Two-sided bounds for a Dirac particle in a charge screened by an exponential cloud

In the continuum in three dimensions (ħ = c = 1, unit mass), the radial Dirac equations are G′ + κG/r = (1 + E − V)F and F′ − κF/r = (1 − E + V)G, with V = −0.8(1/r + 0.05)e^(−0.1r). The less singular solution is taken at r = 0. Bound the lowest level above −1 for κ = −1 (1s1/2), κ = −2 (2p3/2) and κ = 1 (2p1/2). Errors are relative to the binding energy 1 − E.

Bounds are rounded outwards (lower ones down, upper ones up). Errors come from the printed numbers.

Eliminating F shows that Q = ∫[(G′ + κG/r)²/(1 + E − V) + (1 − E + V)G²] dr vanishes on an eigenfunction. Its denominator is positive for E > −1, as V ≤ 0. Completing the square with any guess y(r) for −F/G gives Q ≥ ∫(1 + y²)(L − E)G² dr, where L = V + (1 − y² + y′ − 2κy/r)/(1 + y²). So E ≥ inf L. Since Q falls as E rises, any G with Q < 0 at a trial energy under 1 puts a level below it (Talman's minimax). Averages are taken in G². From a simple start, and with coefficients from convex optimization, each step adds the term that does best and can be rounded and proved in interval arithmetic, with near ties going to the shorter formula. A few of the others, picked by rank, are compared with it, using unrounded and uncertified optima. The tables give L at a few radii, the lower bound's error, and the time to round and prove it. Errors are measured from the middle of a validated node count's interval.

Take κ = −1 (1s1/2). As V ≥ −0.8/r, E ≥ √(1 − 0.8²) ≥ 0.600 (11%).
1. With y = 0.5, L = V + (0.75 + 1/r)/1.25 ≥ 0.6, tightest at r = ∞.
2. Adding 1/(5 + r) removes 90% of the error. That gain would be 99% as large with e^(−0.2r) and 22% with r/√(0.04 + r²). With y = 0.471 + 0.17/(5 + r), y′ + 2y/r = 0.942/r + 0.17(10 + r)/(r(5 + r)²) and L ≥ 0.6358, tightest at r ≈ 0.73.
3. Adding r e^(−0.2r) removes 97% of the error. That gain would be 96% as large with r/(25 + r²) and 36% with r/(0.04 + r²). With y = 0.4687 + 0.1565/(5 + r) + 0.0061r e^(−0.2r), y′ + 2y/r = 0.9374/r + 0.1565(10 + r)/(r(5 + r)²) + 0.00122(15 − r)e^(−0.2r) and L ≥ 0.6397, tightest at r ≈ 0 and 1.4.
4. Adding r/√(4 + r²) removes 53% of the error. That gain would be 102% as large with r/(4 + r²) (which couldn't be rounded and proved) and 20% with r/(0.5 + r). With y = 0.4735 + 0.1325/(5 + r) + 0.008r e^(−0.2r) − 0.00506r/√(4 + r²), y′ + 2y/r = 0.947/r + 0.1325(10 + r)/(r(5 + r)²) + 0.0016(15 − r)e^(−0.2r) − 0.01012(6 + r²)/(4 + r²)^(3/2) and L ≥ 0.639774, tightest at r ≈ 0.87 and 2.4.
A node count gives 0.63983844 < E < 0.63983845.
step | L(0.1) | L(0.5) | L(1.2) | L(2.3) | L(4) | error | time
1 | 0.640 | 0.640 | 0.640 | 0.640 | 0.639 | 11% | 20 ms
2 | 0.6706 | 0.6367 | 0.6371 | 0.6420 | 0.6479 | 1.1% | 0.1 s
3 | 0.63974 | 0.63976 | 0.63971 | 0.63986 | 0.64107 | 0.038% | 0.2 s
4 | 0.640154 | 0.639833 | 0.639789 | 0.639782 | 0.640207 | 0.018% | 0.4 s
G = r e^(−1.1r) has ⟨V⟩ = −255552/304175 ≈ −0.84015 and ⟨1.1²/(1.67 − V)⟩ ≈ 0.50982, whose sum is below −0.33, so E ≤ 0.67 (8.4%). G = r^0.6 e^(−0.799r) has ⟨V⟩ ≈ −1.0254951427 and ⟨(0.4/r + 0.799)²/(1.639839 − V)⟩ ≈ 0.6653335687, whose sum is below −0.360161, so E ≤ 0.639839 (0.00015%). The Schrödinger equation gives about 0.7197, rest mass included, which these bounds exclude even without the node count.

Take κ = −2 (2p3/2). As V ≥ −0.8/r, E ≥ √(1 − (0.8/2)²) ≥ 0.9165 (84%).
1. With y = 0.21, L = V + (0.9559 + 0.84/r)/1.0441 ≥ 0.9155, tightest at r = ∞.
2. Adding r/(20 + r) removes 96% of the error. That gain would be 99% as large with e^(−0.05r). With y = 0.218 − 0.065r/(20 + r), y′ + 4y/r = 0.872/r − 0.26(25 + r)/(20 + r)² and L ≥ 0.9532, tightest at r ≈ 4.2.
3. Adding e^(−0.1r) removes 98% of the error. That gain would be 99% as large with r e^(−0.05r). With y = 0.3 − 0.198r/(20 + r) − 0.09064e^(−0.1r), y′ + 4y/r = 1.2/r − 0.792(25 + r)/(20 + r)² + 0.009064(r − 40)e^(−0.1r)/r and L ≥ 0.954568, tightest at r ≈ 3.0 and 8.8.
A node count gives 0.95460108 < E < 0.95460109.
step | L(1) | L(3.2) | L(5.5) | L(8.8) | L(10) | error | time
1 | 0.9600 | 0.9564 | 0.9548 | 0.9526 | 0.9518 | 86% | 20 ms
2 | 0.9705 | 0.9537 | 0.9536 | 0.9553 | 0.9558 | 3.1% | 0.1 s
3 | 0.955280 | 0.954571 | 0.954594 | 0.954569 | 0.954577 | 0.073% | 0.2 s
G = r² e^(−0.43r) has ⟨V⟩ ≈ −0.1338518 and ⟨0.43²/(1.95485 − V)⟩ ≈ 0.0886973, whose sum is below −0.04515, so E ≤ 0.95485 (0.55%). G = r^1.81 e^(−0.386r) has ⟨V⟩ ≈ −0.132560934 and ⟨(0.19/r + 0.386)²/(1.9546055 − V)⟩ ≈ 0.087166421, whose sum is below −0.0453945, so E ≤ 0.9546055 (0.0097%).

Take κ = 1 (2p1/2).
1. With y = −2 + 2.17r/(0.5 + r), y′ − 2y/r = 4/r − 4.34(1 + 4r)/(1 + 2r)² and L ≥ 0.9124, tightest at r ≈ 2.8.
2. Adding e^(−0.5r) removes 85% of the error. That gain would be 88% as large with r e^(−r). With y = −1.73 + 1.899r/(0.5 + r) − 0.27e^(−0.5r), y′ − 2y/r = 3.46/r − 3.798(1 + 4r)/(1 + 2r)² + 0.135(4 + r)e^(−0.5r)/r and L ≥ 0.9301, tightest at r ≈ 1.6 and 5.0.
3. Adding e^(−5r) removes 66% of the error. That gain would be 96% as large with r e^(−r). With y = −2 + 2.183r/(0.5 + r) − 0.179e^(−0.5r) + 0.18e^(−5r), y′ − 2y/r = 4/r − 4.366(1 + 4r)/(1 + 2r)² + 0.0895(4 + r)e^(−0.5r)/r − 0.18(2/r + 5)e^(−5r) and L ≥ 0.9322, tightest at r ≈ 0.51, 1.4 and 4.5.
A node count gives 0.933294 < E < 0.933295.
step | L(0.5) | L(1.9) | L(3.9) | L(6.6) | L(10) | error | time
1 | 1.1113 | 0.9208 | 0.9171 | 0.9324 | 0.9435 | 31% | 0.1 s
2 | 0.9814 | 0.9309 | 0.9308 | 0.9315 | 0.9383 | 4.8% | 0.2 s
3 | 0.9323 | 0.9327 | 0.9324 | 0.9337 | 0.9388 | 1.6% | 0.3 s
G = r² e^(−0.55r) has ⟨V⟩ = −1127357/6220800 ≈ −0.181224 and ⟨(3/r − 0.55)²/(1.9407 − V)⟩ ≈ 0.121848, whose sum is below −0.0593, so E ≤ 0.9407 (11%). G = r^1.12 e^(−0.358r) has ⟨V⟩ ≈ −0.2169862 and ⟨(2.12/r − 0.358)²/(1.93395 − V)⟩ ≈ 0.1509259, whose sum is below −0.06605, so E ≤ 0.93395 (0.98%).

Without the node counts, the best bounds above put E(−2) − E(−1) between 0.31472 and 0.31484, and E(1) − E(−2) between −0.0225 and −0.0206, which fixes the sign of this spin–orbit splitting.